The transverse-field Ising model on an 8-site fragment of the honeycomb lattice, at Γ = 1.5

With Pauli matrices on 8 sites, H = C − Γ Σ Xᵢ and C = Σ J ZᵢZⱼ over 8 bonds:
J = 2 on 3–4, 4–6
J = 1 on 1–2, 1–4, 3–5, 5–7, 6–8, 7–8
Bound the lowest energy E₀.

Bounds are rounded outwards (lower ones down, upper ones up), and the values g(b) are rounded down before they are summed. Errors come from the printed bounds.

C is least, −10, in 2 configurations, such as {1,3,6,7} down. So −10 − 8×1.5 = −22 ≤ E₀ ≤ −12, the energy with every X = 1. Give each site half of its bonds' energy, of size at most ½Σ|J|. Xᵢ anticommutes with that, so E₀ ≥ −√(1.5² + 0.5²) − 4×√(1.5² + 1²) − 2×√(1.5² + 1.5²) − √(1.5² + 2.5²) ≥ −15.951.

No off-diagonal element is positive, so E₀ ≥ min Hψ/ψ over configurations, for any ψ > 0 (Barta). Take ψ = r^(C/2) with r = 0.75. If flipping site i raises C by 2bᵢ, then Hψ/ψ = Σ g(bᵢ) with g(b) = −b/2 − 1.5×0.75ᵇ, which is at least −2.856 at b = 5, −2.133 at 3, −1.844 at 2, −1.625 at 1, −1.5 at 0, −1.5 at −1, −1.667 at −2, −2.056 at −3, −3.821 at −5. The worst configuration at each value of C:
C | configurations | down spins of the worst | Hψ/ψ
−10 | 2 | {1,3,6,7} | g(5) + 2g(3) + 4g(2) + g(1) ≥ −16.123
−8 | 4 | {1,2,3,6,7} | g(5) + 2g(3) + 3g(2) + g(0) + g(−1) ≥ −15.654
−6 | 14 | {1,3,6} | g(5) + 2g(3) + g(2) + g(1) + 2g(0) + g(−2) ≥ −15.258
−4 | 40 | {1,2,3,6} | g(5) + 2g(3) + 3g(0) + g(−1) + g(−2) ≥ −14.789
−2 | 48 | {2,4} | g(5) + g(2) + 3g(1) + 3g(−2) ≥ −14.576
0 | 40 | {1,3,4,6,7} | 3g(2) + g(1) + g(0) + 2g(−1) + g(−5) ≥ −15.478
2 | 48 | {1,2,3,4,6,7} | 3g(2) + 3g(−1) + g(−2) + g(−5) ≥ −15.52
4 | 40 | {2,7} | g(2) + g(1) + 3g(0) + 2g(−3) + g(−5) ≥ −15.902
6 | 14 | {7} | g(2) + 2g(0) + g(−1) + g(−2) + 2g(−3) + g(−5) ≥ −15.944
8 | 4 | {2} | g(1) + g(0) + 3g(−2) + 2g(−3) + g(−5) ≥ −16.059
10 | 2 | {} | g(−1) + 4g(−2) + 2g(−3) + g(−5) ≥ −16.101
So Barta's bound is E₀ ≥ −16.123.

The eigenvector certifies −14.54953 ≤ E₀ ≤ −14.54952. It has mean X ≈ 0.75, and weight ≈ 0.22 on the 2 minima of C. Optimized Barta and Rayleigh bounds, with sizes counted after symmetry, and errors from that upper end relative to the 2.54952 that it gains below −12:
  log ψ ∝ C (1 parameter): −16.119 (62%) and −14.363 (7.3%)
  a weight per bond (5 parameters): −15.839 (51%) and −14.369 (7.1%)
  + ZᵢZⱼ at distance 2 (11 parameters): −15.009 (18%) and −14.523 (1.0%)
  + all ZᵢZⱼ (18 parameters): −14.781 (9.1%) and −14.5403 (0.36%)
  + any function of each bᵢ (19 parameters): −14.726 (6.9%) and −14.5430 (0.26%)
Minimizing ⟨H⟩ subject only to ⟨O†O⟩ ≥ 0 needs no enumeration. It gives −14.801 (9.9%; 60 moments) with O spanned by 1 and single Paulis, −14.801 (9.9%; 96 moments) with bond ZZ too and −14.575 (1.0%; 414 moments, 0.1 s) with all bond strings.

The two simple lower bounds at other fields, each retuned:
Γ | anticommutation ≥ | r | Barta ≥ | E₀ ≤
0.25 | −10.24 | 0.49 | −10.43 | −10.12
1 | −13.08 | 0.681 | −13.32 | −11.98
3 | −26.31 | 0.8527 | −26.36 | −25.18
10 | −80.75 | 0.9514 | −80.76 | −80.35